Testing a local energy checked on a grid for a Morse-like well

(a) A particle on the line has H = −d²/dx² + V with V = (1/4)e^(−4x) − 4e^(−x) (ħ²/2m = 1). E₀ is its lowest energy. Put y = e^(−x) > 0, so that y′ = −y and V = y⁴/4 − 4y. Let C be the least value of Hξ/ξ at y = 1, 2 and 3, where ξ > 0 has −ξ′/ξ = 3 − 7y/3. Prove or refute the claim E₀ ≥ C.
(b) As in (a), with V = (1/2)e^(−4x) − 4e^(−x) (which becomes y⁴/2 − 4y) and −ξ′/ξ = 7/2 − 3y.
(c) As in (a), with V = e^(−4x) − 4e^(−x) (which becomes y⁴ − 4y) and −ξ′/ξ = 9/2 − 4y.

Bounds are rounded outwards (lower ones down, upper ones up), and in the proof C is rounded towards E₀. Gaps and percentages come from the rounded numbers as printed.

(a) The local energy is y⁴/4 − 4y + 7y/3 − (49y²/9 − 14y + 9) = y⁴/4 − 49y²/9 + 37y/3 − 9, with the values
  y = 1: 1/4 − 49/9 + 37/3 − 9 = −67/36
  y = 2: 4 − 196/9 + 74/3 − 9 = −19/9
  y = 3: 81/4 − 49 + 37 − 9 = −3/4
so C = −19/9 > −2.112. But as y → 0 it tends to −9, which is lower, so Barta's inequality with ξ does not give C.

Take ψ = φ = y² e^(−2y), so that ψ′/φ = 2y − 2. Averaging over the normalized φ², ⟨yⁿ⁺¹⟩/⟨yⁿ⟩ = (n + 4)/4, so ⟨y⟩ = 1, ⟨y²⟩ = 5/4 and ⟨y⁴⟩ = 105/32. Then
  kinetic = ⟨4y² − 8y + 4⟩ = 5 − 8 + 4 = 1
  potential = ⟨y⁴/4 − 4y⟩ = 105/128 − 4 = −407/128
and E₀ ≤ 1 − 407/128 = −279/128 < −2.179. That is less than C, so the claim is false.

A valid lower bound. For real W(x), integrating ‖ψ′ + Wψ‖² by parts gives H = A†A + U, with A = d/dx + W and U = V + W′ − W². As A†A ≥ 0, E₀ ≥ inf U, and a number lies under U if the difference can be written with no negative term. With W = ky² + by + a, U = (1/4 − k²)y⁴ − 2bky³ − (2ak + b² + 2k)y² − (2ab + b + 4)y − a², and inf U is largest near a = 1.42, b = −0.811 and k = −0.372. For W = −19y²/50 − 4y/5 + 71/50,
  W′ = 19y²/25 + 4y/5 and W² = 361y⁴/2500 + 76y³/125 − 549y²/1250 − 284y/125 + 5041/2500
  U = 66y⁴/625 − 76y³/125 + 1499y²/1250 − 116y/125 − 5041/2500
  U + 453/200 = (66/625)(y² − 95y/33 + 3/2)² + (8/1375)(y − 11/8)² + 59y²/41250 ≥ 0
so E₀ ≥ −453/200 = −2.265.

So −2.265 ≤ E₀ ≤ −2.179, a gap of 3.8% of the binding energy. Numerically (uncertified) E₀ ≈ −2.2363. On the same scale the lower bound misses it by 1.3%, and the upper by 2.6%. C ≈ −2.1111 lies above the numerical E₀ by 5.6% of that scale.

(b) The local energy is y⁴/2 − 4y + 3y − (9y² − 21y + 49/4) = y⁴/2 − 9y² + 20y − 49/4, with the values
  y = 1: 1/2 − 9 + 20 − 49/4 = −3/4
  y = 2: 8 − 36 + 40 − 49/4 = −1/4
  y = 3: 81/2 − 81 + 60 − 49/4 = 29/4
so C = −3/4 = −0.75. But as y → 0 it tends to −49/4, which is lower, so Barta's inequality with ξ does not give C.

Take ψ = φ = y^(3/2) e^(−2y), so that ψ′/φ = 2y − 3/2. Averaging over the normalized φ², ⟨yⁿ⁺¹⟩/⟨yⁿ⟩ = (n + 3)/4, so ⟨y⟩ = 3/4, ⟨y²⟩ = 3/4 and ⟨y⁴⟩ = 45/32. Then
  kinetic = ⟨4y² − 6y + 9/4⟩ = 3 − 9/2 + 9/4 = 3/4
  potential = ⟨y⁴/2 − 4y⟩ = 45/64 − 3 = −147/64
and E₀ ≤ 3/4 − 147/64 = −99/64 < −1.546. That is less than C, so the claim is false.

A valid lower bound. With W = by + a, U = y⁴/2 − b²y² − (2ab + b + 4)y − a², and inf U is largest near a = 1.44 and b = −1.54. For W = 7/5 − 8y/5,
  W′ = 8y/5 and W² = 64y²/25 − 112y/25 + 49/25
  U = y⁴/2 − 64y²/25 + 52y/25 − 49/25
  U + 13/6 = y⁴/2 − 64y²/25 + 52y/25 + 31/150 = y(y − 4/3)²(y/2 + 4/3) + (8/75)(y − 49/36)² + 11/1215 ≥ 0
so E₀ ≥ −13/6 > −2.167.

So −2.167 ≤ E₀ ≤ −1.546, a gap of 39% of the binding energy. Numerically (uncertified) E₀ ≈ −1.5865. On the same scale the lower bound misses it by 37%, and the upper by 2.6%. C = −0.75 lies above the numerical E₀ by 53% of that scale.

(c) The local energy is y⁴ − 4y + 4y − (16y² − 36y + 81/4) = y⁴ − 16y² + 36y − 81/4, with the values
  y = 1: 1 − 16 + 36 − 81/4 = 3/4
  y = 2: 16 − 64 + 72 − 81/4 = 15/4
  y = 3: 81 − 144 + 108 − 81/4 = 99/4
so C = 3/4 = 0.75. But as y → 0 it tends to −81/4, which is lower, so Barta's inequality with ξ does not give C.

Take ψ = φ = y^(3/2) e^(−5y/2), so that ψ′/φ = 5y/2 − 3/2. Averaging over the normalized φ², ⟨yⁿ⁺¹⟩/⟨yⁿ⟩ = (n + 3)/5, so ⟨y⟩ = 3/5, ⟨y²⟩ = 12/25 and ⟨y⁴⟩ = 72/125. Then
  kinetic = ⟨25y²/4 − 15y/2 + 9/4⟩ = 3 − 9/2 + 9/4 = 3/4
  potential = ⟨y⁴ − 4y⟩ = 72/125 − 12/5 = −228/125
and E₀ ≤ 3/4 − 228/125 = −537/500 = −1.074. That is less than C, so the claim is false.

A valid lower bound. With W = ky² + by + a, U = (1 − k²)y⁴ − 2bky³ − (2ak + b² + 2k)y² − (2ab + b + 4)y − a², and inf U is largest near a = 1.00, b = −1.08 and k = −0.725. For W = −11y²/15 − 16y/15 + 1,
  W′ = 22y²/15 + 16y/15 and W² = 121y⁴/225 + 352y³/225 − 74y²/225 − 32y/15 + 1
  U = 104y⁴/225 − 352y³/225 + 404y²/225 − 4y/5 − 1
  U + 9/8 = (104/225)(y² − 22y/13 + 1/2)² + (28/2925)(y − 13/14)² + 1/840 ≥ 0
so E₀ ≥ −9/8 = −1.125.

So −1.125 ≤ E₀ ≤ −1.074, a gap of 4.6% of the binding energy. Numerically (uncertified) E₀ ≈ −1.1023. On the same scale the lower bound misses it by 2.1%, and the upper by 2.6%. C = 0.75 lies above the numerical E₀ by 168% of that scale.